A quantum dot of eleven unit cubes in two layers

Layer 1:
· A B ·
· C D ·
E F G H

Layer 2:
· · · ·
· I · ·
J K · ·

Layers are stacked along z, with x to the right and y up the page. Bound the lowest eigenvalue λ of the continuum −∇² in the union of A to K, with ψ = 0 on its surface. Which shared faces matter most to the lower bound?

Bounds are rounded outwards (lower ones down, upper ones up). Gaps and losses come from the printed bounds.

Enlarging the dot lowers λ, so the enclosing 4×3×2 box gives λ ≥ π²(1/16 + 1/9 + 1/4) ≥ 4.180. The ball of the same volume 11, with a radius just under 1.3797, lies lower too (Faber–Krahn), so λ ≥ π²/1.3797² ≥ 5.184. Along a wall-to-wall chord of length ℓ, the kinetic energy is at least π²/ℓ² per unit probability. Summed over the axis-parallel chords through a point, 1/ℓ² is 1/16 + 1/9 + 1/4 = 61/144 in F; 1/9 + 1/4 + 1/4 = 11/18 in C; 1/4 + 1/4 + 1/4 = 3/4 in K; 1/16 + 1/9 + 1 = 169/144 in G; 1/16 + 1/4 + 1 = 21/16 in E; 1/9 + 1/4 + 1 = 49/36 in A, B and D; and no less in H, I and J. So λ ≥ 61π²/144 ≥ 4.180.

A plane section, which costs at least its own lowest level (certified separately), can replace two of the chords. Each cube then pays for its section and for the chord normal to it.

normal | sections and their lower bounds | a cheapest cube | λ ≥
x | ACFIK 4.69; BDG 10.96; EJ 12.33; H 19.73 | F: 4.69 + π²/16 | 5.30
y | EFGHJK 4.69; CDI 9.58; AB 12.33 | F: 4.69 + π²/9 | 5.78
z | ABCDEFGH 3.39; IJK 9.58 | C: 3.39 + π²/4 | 5.85

The inscribed 2×3×1 box ABCDFG gives λ ≤ 49π²/36 ≤ 13.44. A better trial state mixes the normalized ground states of four boxes, each extended by zero: u₁ on ABCDFG (2×3×1, level 13.44), u₂ on CFIK (1×2×2, level 14.81), u₃ on EFJK (2×1×2, level 14.81) and u₄ on EFGH (4×1×1, level 20.36). Where they overlap, (∫uᵢuⱼ, ∫∇uᵢ·∇uⱼ) is (0.291, 1.77) for u₁u₂; (0.0684, 0.0751) for u₁u₃; (0.303, 3.53) for u₁u₄; (0.360, 2.67) for u₂u₃; (0.208, 1.16) for u₂u₄; (0.360, 4.67) for u₃u₄. These are rounded to the safe side, and ψ = 10u₁ + 8u₂ + 6u₃ + u₄ has ∫ψ² ≥ 304.036 and ∫|∇ψ|² ≤ 3539.092, so λ ≤ 11.65.

Hersch's method gives each shared face its own number p, and adds p∫ψ² over that face to the energy on one side and −p∫ψ² on the other, which changes nothing in total. Each cube then separates into intervals with these Robin coefficients at their ends (∞ at walls), and λ is at least the lowest cube's level. The table gives each interval's two coefficients and its ground state, with rounded constants and coordinates measured within the cube, and adds up the exact levels, each rounded down.

cube | x ends: ground state | y | z | level ≥
A | (∞, 0.5): sin(1.84x) | (−2, ∞): sinh(1.92(1−y)) | (∞, ∞): sin(πz) | 3.37 − 3.67 + 9.86 = 9.56
B | (−0.5, ∞): sin(1.17(1−x)) | (−1.5, ∞): sinh(1.29(1−y)) | (∞, ∞): sin(πz) | 1.35 − 1.66 + 9.86 = 9.55
C | (∞, 1.4): sin(2.15x) | (−0.4, 2): sin(0.718(1−y) + 0.34) | (∞, 1.3): sin(2.12z) | 4.61 + 0.51 + 4.49 = 9.61
D | (−1.4, ∞): sinh(1.14(1−x)) | (0.1, 1.5): cos(1.05y − 0.095) | (∞, ∞): sin(πz) | −1.31 + 1.10 + 9.86 = 9.65
E | (∞, −1.8): sinh(1.68x) | (∞, ∞): sin(πy) | (∞, 0): sin(πz/2) | −2.82 + 9.86 + 2.46 = 9.50
F | (1.8, 1.6): cos(1.62x − 0.84) | (∞, 0.4): sin(1.79y) | (∞, 0.7): sin(1.92z) | 2.61 + 3.20 + 3.68 = 9.49
G | (−1.6, 3.2): sinh(1.55(1−x) + 0.53) | (∞, −0.1): sin(1.50y) | (∞, ∞): sin(πz) | −2.41 + 2.26 + 9.86 = 9.71
H | (−3.2, ∞): sinh(3.19(1−x)) | (∞, ∞): sin(πy) | (∞, ∞): sin(πz) | −10.18 + 9.86 + 9.86 = 9.54
I | (∞, ∞): sin(πx) | (−0.7, ∞): sin(0.921(1−y)) | (−1.3, ∞): sinh(0.978(1−z)) | 9.86 + 0.84 − 0.96 = 9.74
J | (∞, −1.8): sinh(1.68x) | (∞, ∞): sin(πy) | (0, ∞): cos(πz/2) | −2.82 + 9.86 + 2.46 = 9.50
K | (1.8, ∞): sin(2.25(1−x)) | (∞, 0.7): sin(1.92y) | (−0.7, ∞): sin(0.921(1−z)) | 5.04 + 3.68 + 0.84 = 9.56

Hence λ ≥ 9.49, set by F, which beats the planes' 5.85. Subdividing tightens this. Each row below uses the optimal p on its grid for the lower bound, and Rayleigh–Ritz with piecewise triquadratic functions for the upper one. Graded parts grow as 1:3:5 from both ends.

parts per side | numbers p | functions | lower | upper | gap/upper | time
1 | 14 | 29 | 9.60 | 10.91 | 12% | 6 ms
2 equal | 188 | 435 | 9.93 | 10.71 | 7.3% | 20 ms
4 equal | 1808 | 4487 | 10.25 | 10.63 | 3.6% | 0.3 s
4 graded | 1808 | 4487 | 10.34 | 10.61 | 2.5% | 0.3 s
6 graded | 6444 | 16379 | 10.45 | 10.59 | 1.3% | 2.3 s

The undivided cubes give 9.600 with optimal p. Here one face at a time is held at p = 0, a plain Neumann cut, and the others are re-optimized.

face | size of its best p | λ ≥ | loss
C–D | 1.43 | 9.005 | 0.595
C–I | 1.33 | 9.048 | 0.552
J–K | 1.79 | 9.154 | 0.446
E–F | 1.77 | 9.155 | 0.445
F–G | 1.62 | 9.174 | 0.426
F–K | 0.70 | 9.338 | 0.262
A–C | 2.00 | 9.346 | 0.254
C–F | 0.45 | 9.455 | 0.145
I–K | 0.73 | 9.467 | 0.133
B–D | 1.48 | 9.530 | 0.070
G–H | 3.20 | 9.573 | 0.027
A–B | 0.52 | 9.595 | 0.005
D–G | 0.13 | 9.599 | 0.001
E–J | 0.01 | 9.600 | <0.001

The largest p, 3.20 at G–H, isn't the most needed: its two cubes hold 5.1% of the best trial state, and those of C–D hold 33%.